Two-electron density-matrix bounds for aluminium trichloride (AlCl₃) with Al–Cl at 2.5 Å, (12e, 10o)

The model geometry is planar D3h, with these bond lengths in Å: each Al–Cl 2.08. From there Al–Cl1, Al–Cl2 and Al–Cl3 are set to 2.5 Å, the pieces moving rigidly. H is the Coulomb Hamiltonian of 12 electrons in the 10 natural orbitals of a ¹A₁ CASSCF/cc-pVDZ solution, with 26 inner orbitals (13 a₁, 1 a₂, 3 b₁, 9 b₂) kept full. This finite model is defined by its integrals in double precision, and its lower bounds say nothing about the continuum.

Orbitals (C2v labels; main atomic weights):
1 (a₂): nonbonding π; Cl2/Cl3 3p 100%
2 (b₁): nonbonding π; Cl1 3p 67%, Cl2/Cl3 3p 33%
3 (b₁): π(Al–Cl); Cl 3p 91%, Al 3p 9%
4 (a₁): σ(Al–Cl); Cl 3p 59%, Al 3s 39%
5 (a₁): σ(Al–Cl1); Cl1 3p 55%, Cl2/Cl3 3p 28%
6 (b₂): σ(Al–Cl2, Al–Cl3); Cl2/Cl3 3p 83%, Al 3p 15%
7 (a₁): σ*(Al–Cl); Al 3s 54%, Cl 3p 40%
8 (a₁): σ*(Al–Cl1); Al 3p 52%, Cl1 3p 10%, non-valence 28%
9 (b₂): σ*(Al–Cl2, Al–Cl3); Al 3p 52%, Cl2/Cl3 3p 15%, non-valence 28%
10 (b₁): Al 3pπ

The determinant Φ with occupations |2222220000⟩ lies at −1620.5435 hartree. E is H's lowest singlet eigenvalue, in millihartree (mEh) from there, and −E will be called the correlation energy. How closely does each positivity condition bound E, and what does it forbid?

Energy bounds are rounded outwards (lower ones down, upper ones up). The gaps and percentages that follow come from the printed numbers, and are rounded down where marked ≥.

⟨H⟩ is linear in the one- and two-electron density matrices (the moments), so its minimum under conditions that every state obeys is a lower bound, here certified in interval arithmetic. The minimizing moments are called the optimum. With annihilators a, occupations n = a†a and their total N, ⟨B†B⟩ ≥ 0 for any linear combination B of monomials aa (D), a†a† (Q) or a†a (G). For aaa (T1) or a†aa (T2), the three-electron terms cancel in ⟨B†B + BB†⟩ ≥ 0. The moments are spin-invariant, and obey the sum rules ⟨X(N − 12)⟩ = ⟨XS_z⟩ = 0 for X = 1 or a†a. So the 12 electrons form 21 singlet and 45 triplet pairs, and the 8 holes 10 and 18. The 737 distinct moments fill blocks of these sizes.
operators | A₁ | A₂ | B₁ | B₂
D, Q, spin 0 | 20 | 10 | 14 | 11
D, Q, spin 1 | 10 | 10 | 14 | 11
G, spin 0 | 30 | 20 | 28 | 22
G, spin 1 | 30 | 20 | 28 | 22
T1, spin 1/2 | 88 | 77 | 87 | 78
T1, spin 3/2 | 26 | 34 | 30 | 30
T2, spin 1/2 | 268 | 232 | 264 | 236
T2, spin 3/2 | 114 | 111 | 117 | 108

H couples Φ by V = 82 mEh to a function with occupations |2221121100⟩ that lies Δ = 1089 above it, so those two alone reach about Δ/2 − √(V² + Δ²/4) = −6.1. Full CI (3,564 ¹A₁ functions) gives a state Ψ with the leading weights |2222220000⟩ 0.932, |2221121100⟩ 0.0078, |2221211010⟩ 0.0078, |2222202000⟩ 0.0062, |2222022000⟩ 0.0062, |2220222000⟩ 0.0041 and occupations 1.994, 1.994, 1.993, 1.965, 1.958, 1.958, 0.068, 0.026, 0.026, 0.019. Ψ proves E ≤ −63.1921 and is numerically exact, so a lower bound's gap to that is its own slack. Among cheaper upper bounds, CISD (94 functions) gives −59.3, CISDT (467 functions) gives −60.9 and CISDTQ (1,425 functions) gives −63.074.

In the ladder, Pauli caps each spin orbital at one electron. An eigenvalue is the least value of a condition's mean square over B with coefficients of norm 1, and the last column has those below −10⁻⁵ of the next two conditions, at each optimum.
conditions | E ≥ | gap | gap over −E | seconds | eigenvalues
D | −6596 | 6532.8079 | 10338% | 0.2 | Q −3.2, G −14
D+Pauli | −6157 | 6093.8079 | 9643% | 0.2 | Q −1.0, G −10
DQ | −238.9 | 175.7079 | 278% | 0.2 | G −0.93, T1 −0.20
DG | −76.06 | 12.8679 | 20% | 0.3 | Q −0.023, T1 −0.020
DQG | −70.24 | 7.0479 | 11% | 0.4 | T1 −0.0066, T2 −0.0086
DQG+T1 | −66.33 | 3.1379 | 5.0% | 0.9 | T2 −0.0029
DQG+T2 | −63.3811 | 0.1890 | 0.30% | 7.4 | –
DQG+T1+T2 | −63.3811 | 0.1890 | 0.30% | 8.5 | –

D alone lets orbital 4 [σ(Al–Cl)] hold 4.21 electrons, and Pauli closes 6.7% of the D gap.

The D+Pauli optimum violates Q, for example on orbital 1 [nonbonding π]. For B = a†₁↑a†₁↓, B†B = (1−n₁↑)(1−n₁↓) = 1 − n₁↑ − n₁↓ + n₁↑n₁↓ has the rounded mean 0.000 in Ψ, but −0.999 in that optimum. In all, Q closes 97% of the D+Pauli gap. Imposing this inequality alone gains next to nothing.

The DQ optimum violates G, for example on orbital 10 [Al 3pπ]. For B = a†₁₀↑a₁₀↓, B†B = (1−n₁₀↑)n₁₀↓ = n₁₀↓ − n₁₀↑n₁₀↓ has the mean 0.008 in Ψ, but −0.118 in that optimum. In all, G closes 96% of the DQ gap. Imposing this inequality alone gives E ≥ −237.0, or 1.1% of the gain from G.

The DG optimum violates Q, for example on orbitals 1, 2 [nonbonding π] and 3 [π(Al–Cl)]. Take B₁ = a†₁↓a†₃↑ and B₂ = a†₁↑a†₂↓.
rounded mean of | Ψ | DG
B₁†B₁ = (1−n₁↓)(1−n₃↑) = 1 − n₁↓ − n₃↑ + n₁↓n₃↑ | 0.000 | 0.000
B₂†B₂ = (1−n₁↑)(1−n₂↓) = 1 − n₁↑ − n₂↓ + n₁↑n₂↓ | 0.000 | −0.001
B₁†B₂ = a₃↑a₁↓a†₁↑a†₂↓ = a†₁↑a†₂↓a₃↑a₁↓ | 0.000 | 0.006
The last column's −0.001 for B₂ is already impossible, and the cross term makes it worse. For B = B₁ − B₂, ⟨B†B⟩ = 0.000 − 0.001 − 2×0.006 = −0.013, against 0.000 in Ψ. In all, Q closes 45% of the DG gap. Imposing this 2×2 block alone gives E ≥ −76.04, or 0.3% of the gain from Q. All of Q on these 3 orbitals gives E ≥ −74.76, or 22% of that gain.

The DQG optimum violates T1, for example on orbitals 5 [σ(Al–Cl1)], 7 [σ*(Al–Cl)] and 8 [σ*(Al–Cl1)]. For B = a₈↑a₇↑a₅↑ (braces are anticommutators), {B†, B} = n₅↑n₇↑n₈↑ + (1−n₅↑)(1−n₇↑)(1−n₈↑) = 1 − n₅↑ − n₇↑ − n₈↑ + n₅↑n₇↑ + n₅↑n₈↑ + n₇↑n₈↑ has the mean 0.0019 in Ψ, but −0.0013 in that optimum. In all, T1 closes 55% of the DQG gap. Imposing this inequality alone gives E ≥ −70.21, or 0.8% of the gain from T1. All of T1 on these 3 orbitals gives E ≥ −70.20, or 1.0% of that gain.

The DQG optimum violates T2, for example on orbitals 4 [σ(Al–Cl)] and 7 [σ*(Al–Cl)]. For B = a†₄↓a₇↑a₄↑, {B†, B} = n₄↑(1−n₄↓)n₇↑ + (1−n₄↑)n₄↓(1−n₇↑) = n₄↓ − n₄↑n₄↓ + n₄↑n₇↑ − n₄↓n₇↑ has the mean 0.0068 in Ψ, but −0.0019 in that optimum. In all, T2 closes 97% of the DQG gap. Imposing this inequality alone gives E ≥ −70.22, or 0.3% of the gain from T2. All of T2 on these 2 orbitals gives E ≥ −70.22, or 0.3% of that gain.

The DQG+T1 optimum violates T2, for example on orbitals 1, 2 [nonbonding π], 3 [π(Al–Cl)] and 10 [Al 3pπ]. Take B₁ = a†₂↓a₂↑a₁↑, B₂ = a†₃↓a₃↑a₁↑ and B₃ = a†₁₀↓a₁₀↑a₁↑.
rounded mean of | Ψ | DQG+T1
{B₁†, B₁} = n₁↑n₂↑(1−n₂↓) + (1−n₁↑)(1−n₂↑)n₂↓ = n₂↓ + n₁↑n₂↑ − n₁↑n₂↓ − n₂↑n₂↓ | 0.00259 | 0.00429
{B₂†, B₂} = n₁↑n₃↑(1−n₃↓) + (1−n₁↑)(1−n₃↑)n₃↓ | 0.00277 | 0.00359
{B₃†, B₃} = n₁↑n₁₀↑(1−n₁₀↓) + (1−n₁↑)(1−n₁₀↑)n₁₀↓ | 0.00514 | 0.00204
{B₁†, B₂} = [n₁↑ + (1−n₁↑)]a†₂↑a†₃↓a₃↑a₂↓ = a†₂↑a†₃↓a₃↑a₂↓ | −0.00012 | 0.00007
{B₁†, B₃} = [n₁↑ + (1−n₁↑)]a†₂↑a†₁₀↓a₁₀↑a₂↓ = a†₂↑a†₁₀↓a₁₀↑a₂↓ | −0.00244 | −0.00257
{B₂†, B₃} = [n₁↑ + (1−n₁↑)]a†₃↑a†₁₀↓a₁₀↑a₃↓ = a†₃↑a†₁₀↓a₁₀↑a₃↓ | −0.00243 | −0.00224
For B = B₁ + B₂ + 2B₃, the last column gives ⟨B†B + BB†⟩ = 0.00429 + 0.00359 + 4×0.00204 + 2×0.00007 − 4×0.00257 − 4×0.00224 = −0.00306, against 0.00620 in Ψ. In all, T2 closes 94% of the DQG+T1 gap. Imposing this 3×3 block alone gives E ≥ −66.28, or 1.7% of the gain from T2. All of T2 on these 4 orbitals gives E ≥ −66.25, or 2.7% of that gain.

The optima's moments, here and above, are uncertified. In this selection, n with no arrow counts both spins, and S is an orbital's spin.
rounded mean of | Ψ | DQG+T1+T2 | DQG+T1 | DQG | DQ
n₁, n₂ | 1.994 | 1.994 | 1.990 | 1.990 | 1.776
n₃ | 1.993 | 1.993 | 1.989 | 1.989 | 1.727
n₄ | 1.965 | 1.964 | 1.964 | 1.962 | 1.784
n₅, n₆ | 1.958 | 1.957 | 1.955 | 1.951 | 1.799
n₇ | 0.068 | 0.069 | 0.081 | 0.088 | 0.678
n₈, n₉ | 0.026 | 0.026 | 0.028 | 0.029 | 0.201
n₁₀ | 0.019 | 0.019 | 0.018 | 0.021 | 0.260
a†₇↑a†₇↓a₅↓a₅↑ | −0.078 | −0.078 | −0.085 | −0.094 | −0.112
a†₇↑a†₇↓a₄↓a₄↑ | −0.064 | −0.064 | −0.053 | −0.042 | 0.034
a†₈↑a†₈↓a₅↓a₅↑ | −0.047 | −0.047 | −0.046 | −0.051 | −0.131
S₇·S₈ | −0.008 | −0.008 | −0.008 | −0.008 | 0.022
S₄·S₅ | −0.006 | −0.006 | −0.005 | −0.001 | 0.056

So −63.3811 ≤ E ≤ −63.1921. CISD provably holds at least 59.3/70.24 ≥ 84.4% of the correlation energy by DQG, and 59.3/63.3811 ≥ 93.5% by DQG+T1+T2.